Exactly solvable pieces for the spin-2 Heisenberg model on the frustrated bilayer square lattice, J = (−1, 1, 1/2)

Spins 2 sit on the infinite frustrated bilayer square lattice. Its 2D cell has two sites (A1, A2), and A1(1,0) is A1 shifted by (1,0) cells. Each cell's nine bonds form three symmetry classes:
class 1, J₁ = −1: A1–A1(1,0), A1–A1(0,1), A2–A2(1,0), A2–A2(0,1) (in a layer, making separate nets)
class 2, J₂ = 1: A1–A2 (rungs, making dimers)
class 3, J₃ = 1/2: A1–A2(1,0), A1–A2(−1,0), A1–A2(0,1), A1–A2(0,−1) (diagonals between the layers, making separate nets)
H = Σ J Sᵢ·Sⱼ counts each bond once, with ħ = 1. Bound the ground-state energy per site, e.

Decimal bounds are rounded outwards (lower ones down, upper ones up). Gaps and percentages come from the printed numbers.

Let cₖ be the mean of ⟨S·S⟩ over class k. The classes have 2, 1/2 and 2 bonds per site, so e = −2c₁ + (1/2)c₂ + c₃. An operator inequality on a small piece, averaged over its symmetry copies, constrains c₁, c₂ and c₃ in any state. Minimizing e under such constraints gives a lower bound. A piece's sites are numbered as listed, and a sum of spins shares its letter with its quantum number.

Single bonds allow −6 ≤ c₁, c₂, c₃ ≤ 4, so e ≥ −17, with the optimum c = (4, −6, −6).

Stars.
(a) On the three-arm star {A1, A2, A2(1,0), A2(−1,0)}, K = S₂+S₃+S₄ and T = S₁+K give S₁·K = (1/2)T(T+1) − (1/2)K(K+1) − 3, with minimum −14 at (K, T) = (6, 4) (next −12 at (5, 3), then −10 at (4, 2)). Its bonds 1–2 (class 2) and 1–3, 1–4 (class 3) give c₂ + 2c₃ ≥ −14, which the last optimum's −18 violates.
By c₁ ≤ 4 and (a), e = 2(−c₁) + (1/2)(c₂ + 2c₃) ≥ −8 − 7 = −15, now at c = (4, −6, −4).

Simplices.
(b) On the tetrahedron {A1, A2, A1(1,0), A2(1,0)}, T = S₁+S₂+S₃+S₄ gives S₁·S₂ + S₁·S₃ + S₁·S₄ + S₂·S₃ + S₂·S₄ + S₃·S₄ = (1/2)T(T+1) − 12, with minimum −12 at T = 0 (next −11 at 1, then −9 at 2). Its bonds 1–3, 2–4 (class 1), 1–2, 3–4 (class 2) and 1–4, 2–3 (class 3) give 2c₁ + 2c₂ + 2c₃ ≥ −12, which the last optimum's −12 just meets.
They gain nothing, as c = (4, −6, −4) still satisfies the one inequality kept for these pieces.

Complete multipartite pieces.
(c) On the square {A1, A1(1,0), A2, A2(1,0)} (opposite corners first), K = S₁+S₂, L = S₃+S₄ and T = K+L give K·L = (1/2)T(T+1) − (1/2)L(L+1) − (1/2)K(K+1), with minimum −20 at (K, L, T) = (4, 4, 0) (next −19 at (4, 4, 1)). Its bonds 1–3, 2–4 (class 2) and 1–4, 2–3 (class 3) give 2c₂ + 2c₃ ≥ −20, which the last optimum's −20 just meets.
They gain nothing, as c = (4, −6, −4) still satisfies all 9 inequalities kept for these pieces. The others aren't listed here.

Pieces with weighted inner bonds gain nothing, as c = (4, −6, −4) still satisfies all 337 inequalities kept for these pieces, which aren't listed here.

Trial states give upper bounds.
Put A2 down and A1 up in every cell. Then 0 of 4, 1 of 1 and 4 of 4 bonds are antiparallel, so c = (4, −4, −4) and e ≤ −14.
On each antiparallel bond, with i up and j down, now apply exp(−2iθ SˣᵢSʸⱼ), and write s = sin θ, u = cos θ. These gates commute, and a partner of spin S shortens a site's mean spin by u^(2S). Summing 2S over a site's partners gives m = 20. With g = uᵐ⁻¹, a gated bond's ⟨S·S⟩ is multiplied by gᵢgⱼ + s(gᵢ + gⱼ), and any other's by u^(2S) for each partner that its ends don't share:
  c₁ = 4u²⁴
  c₂ = −4u³⁸ − 8su¹⁹
  c₃ = −4u³⁸ − 8su¹⁹
At s = 0.03, c ≈ (3.9570, −4.1701, −4.1701) and e ≤ −14.1691.

Each row keeps the pieces above it, except in the last column. Gaps run from the exact fractions above to the −14.1691 of the gated state, relative to its magnitude.
pieces added | inequalities kept for these pieces (the strongest for each left side) | e ≥ | gap | e ≥ from these and single bonds
single bonds | 6 | −17.0000 | 20% | −17.0000
stars | 19 | −15.0000 | 5.9% | −15.0000
simplices | 1 | −15.0000 | 5.9% | −16.0000
complete multipartite pieces | 9 | −15.0000 | 5.9% | −15.5000
pieces with weighted inner bonds | 337 | −15.0000 | 5.9% | −15.0000
The last column also rests on:
  4c₃ ≥ −20, from equal weights on the square {A1, A1(1,1), A2(1,0), A2(0,1)} (opposite corners first)
  c₁ + 2c₂ + 4c₃ ≥ −24, from weights 2 (1–2, 1–3, 1–4) and 1 (3–4) on the tailed triangle {A1, A2(1,0), A2, A2(−1,0)}
  for simplices, e = (5/2)(−c₁) + (1/2)c₃ + (1/4)(2c₁ + 2c₂ + 2c₃) ≥ −10 − 3 − 3 = −16
  for complete multipartite pieces, e = 2(−c₁) + (1/4)(2c₂ + 2c₃) + (1/8)(4c₃) ≥ −8 − 5 − 5/2 = −31/2
  for pieces with weighted inner bonds, e = (9/4)(−c₁) + (1/4)(c₁ + 2c₂ + 4c₃) ≥ −9 − 6 = −15
Of the inequalities kept in all rows together, 361 aren't printed above, as no bound in the table needs them.

So −15.0000 ≤ e ≤ −14.1691. The gated state leaves slack 0.0430 in c₁ ≤ 4 and 1.4897 in (a). Multiplied by 2 and 1/2, that is 10% and 90% of the gap of 0.8309. With e ≤ −14.1691, single bonds and the lettered inequalities force c₁ ≥ 3.584; c₂ ≤ −0.338; c₃ ≤ −3.169.

Varying J₂ alone also uses:
  4c₃ ≥ −18, from equal weights on the four-arm star {A1, A2(1,0), A2(−1,0), A2(0,1), A2(0,−1)}
  c₂ + 4c₃ ≥ −22, from equal weights on the five-arm star {A1, A2, A2(1,0), A2(−1,0), A2(0,1), A2(0,−1)}
The bound is then a broken line:
J₂ | optimal c | e ≥
0 to 1/2 | (4, −4, −9/2) | −25/2 − 2J₂
1/2 to 2 | (4, −6, −4) | −12 − 3J₂